The vorticity at which a superconducting disc nucleates in a non-uniform field

The linearized Ginzburg–Landau operator H = (−i∇ − A)² + 4r² acts on the continuum disc r < 1, with ∂ψ/∂r = −2ψ at r = 1. The field is B = 2 − 4r², plus a line of 0.5 flux quanta at the centre, where ψ vanishes, so A_φ = 0.5/r + r − r³. Which angular factor e^(imφ) has the lowest level E, and what is E?

Bounds are rounded outwards (lower ones down, upper ones up). Gaps come from the printed numbers.

The enclosed flux is Φ = 0.5 + r² − r⁴ quanta, and sector m has the potential (m − Φ)²/r² + 4r². Since 0.5 ≤ Φ ≤ 0.75, any m < 0 or m > 1 has a higher potential everywhere than the nearer of those two, and can't be lowest. Put x = r² and write the radial function as r^|m − 0.5| f(x). For f > 0 obeying the boundary conditions, a sector's lowest level lies within the range of Hf/f (Barta). When its numerator and denominator are expanded in x^j(1 − x)^(n − j), with n the larger degree, Hf/f is a weighted mean of the ratios of their coefficients. Numerical solutions suggest separating the sectors at 6.7.

m = 1: Hf = −4x f″ − 6f′ − (1 − 6x + 2x² − x³)f, with f′(1) = −(5/4)f(1).
  f = 13 − 14x + 6x² − x³, f′ = −14 + 12x − 3x²,
  Hf/f = (71 − 28x − 74x² + 78x³ − 32x⁴ + 8x⁵ − x⁶)/(13 − 14x + 6x² − x³).
The ratios are 71/13 ≈ 5.46, 398/64 ≈ 6.22, 851/131 ≈ 6.50, 922/143 ≈ 6.45, 543/88 ≈ 6.17, 168/29 ≈ 5.79, 22/4 ≈ 5.50, all below 6.7.

m = 0: Hf = −4x f″ − 6f′ + (1 + 4x − 2x² + x³)f, with f′(1) = −(5/4)f(1).
  f = 12 − 12x + 5x² − x³, f′ = −12 + 10x − 3x²,
  Hf/f = (84 − 64x − 25x² + 55x³ − 26x⁴ + 7x⁵ − x⁶)/(12 − 12x + 5x² − x³).
The ratios are 84/12 ≈ 7.00, 440/60 ≈ 7.33, 915/125 ≈ 7.32, 995/139 ≈ 7.16, 609/87 ≈ 7.00, 204/29 ≈ 7.03, 30/4 ≈ 7.50, all above 6.7.

So the ground state has m = 1. Polynomials fitted to flatten Hf/f about the numerical energies, checked exactly, for it and for m = 0, which lies about 1.12 higher:
degree | E ≥ | E ≤ | m = 0 level ≥ | ≤ | E's gap/splitting | seconds
3 | 5.82 | 6.23 | 7.04 | 7.29 | 0.37 | 0.007
4 | 6.034 | 6.088 | 7.169 | 7.204 | 0.048 | 0.01
6 | 6.06366 | 6.06424 | 7.18744 | 7.18777 | 5.2e-4 | 0.01
8 | 6.0639539 | 6.0639579 | 7.1876067 | 7.1876089 | 3.6e-6 | 0.02

The candidate sectors' lowest levels are about 7.188 (m = 0) and 6.064 (m = 1).

The lowest sector as B is scaled, with the flux line fixed:
factor | m | lower | upper
0.3 | 1 | 6.3713 | 6.3714
0.55 | 1 | 6.2508 | 6.2509
0.85 | 1 | 6.1219 | 6.1220
1 | 1 | 6.0639 | 6.0640
1.1 | 1 | 6.0276 | 6.0277
So E is lower at factor 0.55 than at 0.3, although the field is stronger.